The saturation field of the spin-3/2 Heisenberg chain with biquadratic exchange

Each site n ∈ ℤ has a spin Sₙ of length 3/2 (ħ = 1), and

H = H₀ − h Sᶻ_total, with H₀ = Σₙ [Sₙ·Sₙ₊₁ − 0.5 (Sₙ·Sₙ₊₁)²].

Bracket h_sat, the least h at which the polarized state is a ground state.

Bounds, and their ratios to the one-magnon threshold h₁, are rounded outwards (lower ones down, upper ones up), sometimes with a tiny safety margin. Those ratios and the excesses come from the printed numbers.

The polarized state has ⟨H₀⟩ = 9/4 − 0.5 × 81/16 = −0.28125 per site. A magnon (one spin lowered by a step) of momentum k costs h + T(k), with T(k) = −0.75 + 0.75 cos k.

With u = cos k, h + T = h + 0.75u − 0.75. This is h at k = 0 and h − 1.5 at k = π. Over all k, the largest root in h occurs at k = π. Below it a magnon lowers the energy, so h_sat ≥ h₁ = 1.5, where h + T = 0.75(u + 1).

N magnons that change H₀ by E prove h_sat ≥ −E/N. A site named twice is lowered twice. On Bloch sums of the magnon pairs S₁S₁, S₁S₂, S₁S₃ and S₁S₄ with momentum 0, H₀ changes by [[−7.5, 2.5√3, 0, 0], [2.5√3, −3.25, 0.75, 0], [0, 0.75, −1.5, 0.75], [0, 0, 0.75, −1.5]], with lowest level at most −10.2167, so h_sat ≥ 5.1083, above h₁. Each row below limits the span from the first magnon to the last, in sites, which cramps the larger N.

N | greatest span | states | momentum | mean span | h_sat ≥ | above h₁?
2 | 48 | 49 | 0 | 0.3 | 5.1083 | yes
3 | 24 | 325 | π | 0.6 | 5.8118 | yes
4 | 12 | 454 | 0 | 2.8 | 5.1719 | yes
5 | 8 | 478 | π | 3.9 | 5.5232 | yes
6 | 6 | 392 | 0 | 4.1 | 5.7042 | yes

The three magnons favour S₁S₁S₁ (51%), S₁S₁S₂ (21%) and S₁S₂S₂ (21%), with the rest spread over other configurations.

From above, H is the sum of the translates of

K = S₁·S₂ − (1/2) (S₁·S₂)² − h[(1/2) (Sᶻ₁ + Sᶻ₂)],

whose polarized state lies below all its states with 1, 2, 3 and 4 magnons beyond h ≈ 1.500, 6.250, 7.00000 and 3.125 respectively (no larger number needs more than the highest of these), so h_sat ≤ 7.00001. Longer runs of sites, and added terms that cancel between translates, give these upper bounds:

cluster | equal shares | best terms added | excess over 5.8118 | time
S₁S₂ | 7.00001 | 7.00001 | 20% | 0.07 s
S₁S₂S₃ | 7.736 | 6.285 | 8.1% | 0.1 s
S₁…S₄ | 7.335 | 5.917 | 1.8% | 0.3 s

So 5.8118 ≤ h_sat ≤ 5.917, which is 3.8 to 4.0 times h₁. The lower bound comes from the row with N = 3 and greatest span 24, and the upper from the row S₁…S₄, by separate certificates that are not printed.